Tangent bounds for a 3D quantum dot with 6 spin-polarized electrons at coupling 2

In the 3D continuum and in oscillator units, 6 spin-polarized electrons have H = Σ (pᵢ² + rᵢ²)/2 + Σ 2/rᵢⱼ, with 15 pairs. Bound the lowest energy E.

Final and intermediate bounds are rounded outwards (lower ones down, upper ones up), with their coefficients rounded in the safe direction. Gaps come from the printed bounds.

1. No repulsion. The shells hold 1, 3, 2, with seven quanta in all, so E ≥ 7 + 9 = 16.

2. One tangent. 1/r is convex in r², so 1/r ≥ 3/(2d) − r²/(2d³) for any d > 0, which leaves a solvable oscillator. The sum of rᵢⱼ² is the particle number times the sum of squared distances from the centre of mass, so only the relative modes soften, to a frequency Ω. Here Ω² = 1 − 12/d³ and the constant is 45/d. Filling shells, the relative modes give at least (29/2)Ω. At and near the optimized d:
d = 2.6: Ω = √(1 − 12/2.6³) ≥ 0.5632 and E ≥ 3/2 + (29/2)·0.5632 + 45/2.6 ≥ 26.974
d = 2.87: Ω = √(1 − 12/2.87³) ≥ 0.7017 and E ≥ 3/2 + (29/2)·0.7017 + 45/2.87 ≥ 27.354
d = 3.6: Ω = √(1 − 12/3.6³) ≥ 0.8618 and E ≥ 3/2 + (29/2)·0.8618 + 45/3.6 ≥ 26.496

3. A determinant. Fill the unit oscillator's orbitals, labelled by Cartesian quanta: (0,0,0) (1,0,0) (0,1,0) (0,0,1) (1,1,0) (1,0,1) for all spins parallel. The pair distribution follows from the form factors ⟨a|e^(ik·r)|b⟩, quoted without e^(−x/2), where x = k²/2. Each mode contributes the Laguerre polynomial Lₙ(y) on the diagonal, and the squared modulus (m!/n!)y^(n−m)[Lₘ^(n−m)(y)]² between m < n quanta, with y half the square of that component of k.
Averaged over directions, the square of the diagonal form factors' sum is 36 − 28x + 107x²/15 − 68x³/105 + 8x⁴/315.
Exchange removes the sum of all squared moduli, 6 + 5x²/3 + 8x⁴/315.
Halving the rest, Σ⟨e^(ik·rᵢⱼ)⟩ = (15 − 14x + 41x²/15 − 34x³/105)e^(−x). By Fourier transformation, xʲe^(−x) adds to ⟨rˢ⟩ the Gaussian's value times (−s/2)(1 − s/2)…(j − 1 − s/2).
In Σ⟨1/rᵢⱼ⟩ the powers of x count as 1, 1/2, 3/4, 15/8 times √(2/π), which gives (15 − 7 + 2.05 − 17/28)·√(2/π) ≤ 7.5344.
No particle can lose a quantum, so the centre of mass is in its ground state, and the relative motion has the oscillator energy 7 + 15/2 = 29/2, half of it kinetic.

4. The upper bound. Stretching only the relative coordinates by t gives ⟨H⟩ ≤ 3/2 + 29/(4t²) + 29t²/4 + 15.069/t. At t = 1.23, E ≤ 29.512.

Result: 27.354 ≤ E ≤ 29.512. The gap is 16.0% of the trial energy's rise above step 1, 13.512. The trial state's pairs have an rms distance of 1.23·√(6·(29/2)/15) ≈ 2.96 and a mean 1/r of 0.408, where step 2's tangent at d = 2.87 credits them with 0.337.

The single tangent and the same determinant at other couplings, with gaps relative to the upper bound's rise above 16:
Coupling 0.4: 18.44 ≤ 3/2 + (29/2)·√(1 − 2.4/2.5³) + 9/2.5 ≤ E ≤ 3/2 + (29/4)(1.05² + 1/1.05²) + 3.01376/1.05 ≤ 18.9394, a gap of 17.0%
Coupling 1.2: 23.047 ≤ 3/2 + (29/2)·√(1 − 7.2/2.7³) + 27/2.7 ≤ E ≤ 3/2 + (29/4)(1.14² + 1/1.14²) + 9.04128/1.14 ≤ 24.432, a gap of 16.4%
Coupling 3: 32.396 ≤ 3/2 + (29/2)·√(1 − 18/3.1³) + 67.5/3.1 ≤ E ≤ 3/2 + (29/4)(1.32² + 1/1.32²) + 22.6032/1.32 ≤ 35.417, a gap of 15.6%
Coupling 5: 41.643 ≤ 3/2 + (29/2)·√(1 − 30/3.4³) + 112.5/3.4 ≤ E ≤ 3/2 + (29/4)(1.5² + 1/1.5²) + 37.672/1.5 ≤ 46.150, a gap of 14.9%
Coupling 10: 61.59 ≤ 3/2 + (29/2)·√(1 − 60/4.1³) + 225/4.1 ≤ E ≤ 3/2 + (29/4)(1.8² + 1/1.8²) + 75.344/1.8 ≤ 69.09, a gap of 14.1%

Second case. 6 spin-polarized electrons have H = Σ (pᵢ² + rᵢ²)/2 + Σ 1/(4rᵢⱼ), with 15 pairs.

1. No repulsion. As in the last case.

2. One tangent. Here Ω² = 1 − 1.5/d³ and the constant is 5.625/d. Filling shells, the relative modes give at least (29/2)Ω. At and near the optimized d:
d = 2.2: Ω = √(1 − 1.5/2.2³) ≥ 0.9268 and E ≥ 3/2 + (29/2)·0.9268 + 5.625/2.2 ≥ 17.495
d = 2.5: Ω = √(1 − 1.5/2.5³) ≥ 0.9507 and E ≥ 3/2 + (29/2)·0.9507 + 5.625/2.5 ≥ 17.535
d = 3.1: Ω = √(1 − 1.5/3.1³) ≥ 0.9744 and E ≥ 3/2 + (29/2)·0.9744 + 5.625/3.1 ≥ 17.443

3. A determinant. As in the last case.

4. The upper bound. Stretching only the relative coordinates by t gives ⟨H⟩ ≤ 3/2 + 29/(4t²) + 29t²/4 + 1.8836/t. At t = 1.03, E ≤ 17.855.

Result: 17.535 ≤ E ≤ 17.855. The gap is 17.3% of the trial energy's rise above step 1, 1.855. The trial state's pairs have an rms distance of 1.03·√(6·(29/2)/15) ≈ 2.48 and a mean 1/r of 0.488, where step 2's tangent at d = 2.5 credits them with 0.403.

The single tangent and the same determinant at other couplings, with gaps relative to the upper bound's rise above 16:
Coupling 0.05: 16.31055 ≤ 3/2 + (29/2)·√(1 − 0.3/2.4³) + 1.125/2.4 ≤ E ≤ 3/2 + (29/4)(1.006² + 1/1.006²) + 0.37672/1.006 ≤ 16.37552, a gap of 17.3%
Coupling 0.15: 16.9268 ≤ 3/2 + (29/2)·√(1 − 0.9/2.45³) + 3.375/2.45 ≤ E ≤ 3/2 + (29/4)(1.02² + 1/1.02²) + 1.13016/1.02 ≤ 17.1194, a gap of 17.2%
Coupling 0.375: 18.2904 ≤ 3/2 + (29/2)·√(1 − 2.25/2.5³) + 8.4375/2.5 ≤ E ≤ 3/2 + (29/4)(1.05² + 1/1.05²) + 2.8254/1.05 ≤ 18.7600, a gap of 17.0%
Coupling 0.625: 19.7703 ≤ 3/2 + (29/2)·√(1 − 3.75/2.56³) + 14.0625/2.56 ≤ E ≤ 3/2 + (29/4)(1.08² + 1/1.08²) + 4.709/1.08 ≤ 20.5323, a gap of 16.8%
Coupling 1.25: 23.324 ≤ 3/2 + (29/2)·√(1 − 7.5/2.7³) + 28.125/2.7 ≤ E ≤ 3/2 + (29/4)(1.15² + 1/1.15²) + 9.418/1.15 ≤ 24.760, a gap of 16.4%